Three different atoms in a one-dimensional trap

Atoms A, B and C of masses 6, 1 and 2 move on a continuous line, each in a harmonic trap with ħ = ω = 1. Pairs repel by gδ(x − x′), with g(AB) = 10, g(AC) = 0.5 and g(BC) = 10. E is the lowest level of even parity of the internal motion, without the centre of mass's ½.

Bounds are rounded outwards (lower ones down, upper ones up). Gaps come from the printed numbers.

In mass-scaled coordinates this is a plane oscillator, where a pair of reduced mass μ makes a δ line of strength γ = g√μ: 10√(6/7) = 9.2582 for AB, 0.5√(3/2) = 0.61237 for AC and 10√(2/3) = 8.1650 for BC. Each ordering fills a wedge of angle φ, with cos²φ = (6/7) × (3/2)/6² = 1/28 (79.11°) for BAC, cos²φ = (6/7) × (2/3)/1² = 4/7 (40.89°) for ABC and cos²φ = (3/2) × (2/3)/2² = 1/4 (60.00°) for ACB. Free levels are 1, 3, 3, 3, 5, 5, 5, 5, …, and hard cores on all three pairs give 1 + 180°/79.11° in BAC, so 1 ≤ E ≤ 3.276.

In the free state with (0, 0) quanta along and across AB, √π V = 9.2582 + 0.61237 + 8.1650 ≈ 18.036, so first order estimates 1 + 18.036/√π = 11.176, beyond even the hard-core value.

Weinstein weakens each line by letting it act on only n Hermite modes. With G their free resolvent, each negative eigenvalue of 1/γ + G(ε) is a level lifted above ε. Take ε = 2.26 and the mode exp(−x²/2), which leaves 1.76 for the motion across. On one line G = Γ(−0.63)/2Γ(−0.13) = 0.2267. Between lines √π G = Σⱼ C(2j, j) 4⁻ʲ cos²ʲφ/(2j + 1 − ε):
AB and AC: −1/1.26 + (1/56)/0.74 + (3/6272)/2.74 + 1.42×10⁻⁵/4.74 + 4.45×10⁻⁷/6.74 + …, so the whole series gives G = −0.4341
AB and BC: −1/1.26 + (2/7)/0.74 + (6/49)/2.74 + (20/343)/4.74 + (10/343)/6.74 + …, so G = −0.1936
AC and BC: −1/1.26 + (1/8)/0.74 + (3/128)/2.74 + (5/1024)/4.74 + 0.00107/6.74 + …, so G = −0.3470.
On AB, AC and BC, 1/γ + G = [[0.1080 + 0.2267, −0.4341, −0.1936], [−0.4341, 1.6330 + 0.2267, −0.3470], [−0.1936, −0.3470, 0.1225 + 0.2267]], with eigenvalues −0.016, 0.534 and 2.02. Of one free level under 2.26, none can stay, so E ≥ 2.26. At 2.31, [[0.382, −0.416, −0.160], [−0.416, 1.907, −0.323], [−0.160, −0.323, 0.396]] lifts zero of one, too few.

Rayleigh–Ritz with polynomials in each wedge's polar coordinates gives upper bounds. Gaps are relative to the shift from 1, about 1.52.
n | trial functions | lower | upper | gap | time
1 | 7 | 2.26 | 2.60 | 22% | 70 ms
2 | 19 | 2.497 | 2.522 | 1.6% | 80 ms
4 | 61 | 2.5151 | 2.5192 | 0.27% | 0.099 s
8 | 127 | 2.5180 | 2.5191 | 0.072% | 0.16 s
16 | 271 | 2.51876 | 2.51908 | 0.021% | 0.33 s
32 | 433 | 2.51897 | 2.51908 | 0.0072% | 0.86 s
So 2.51897 ≤ E ≤ 2.51908. Eight modes give 2.070 without AB (whose trial ⟨V⟩ is 0.046), 2.211 without AC (whose trial ⟨V⟩ is 0.239) and 2.145 without BC (whose trial ⟨V⟩ is 0.037).

The same methods enclose the other low levels of this symmetry.
level | free | bounds (lower at n = 8) | all cores hard
second | 3 | [3.552571, 3.552589] | 1 + 180°/60.00° ≈ 4.000 in ACB
third | 3 | [4.4549, 4.4580] | 3 + 180°/79.11° ≈ 5.275 in BAC
fourth | 3 | [4.803317, 4.803327] | 1 + 180°/40.89° ≈ 5.402 in ABC
fifth | 5 | [5.179080, 5.179092] | 1 + 360°/79.11° ≈ 5.551 in BAC
sixth | 5 | [5.533675, 5.533733] | 3 + 180°/60.00° ≈ 6.000 in ACB

Scaling all couplings:
g(AB), g(AC), g(BC) | lower at n = 16 | upper
1, 0.05, 1 | 1.678895 | 1.678955
5, 0.25, 5 | 2.29986 | 2.30014
20, 1, 20 | 2.75067 | 2.75097
100, 5, 100 | 3.15117 | 3.15130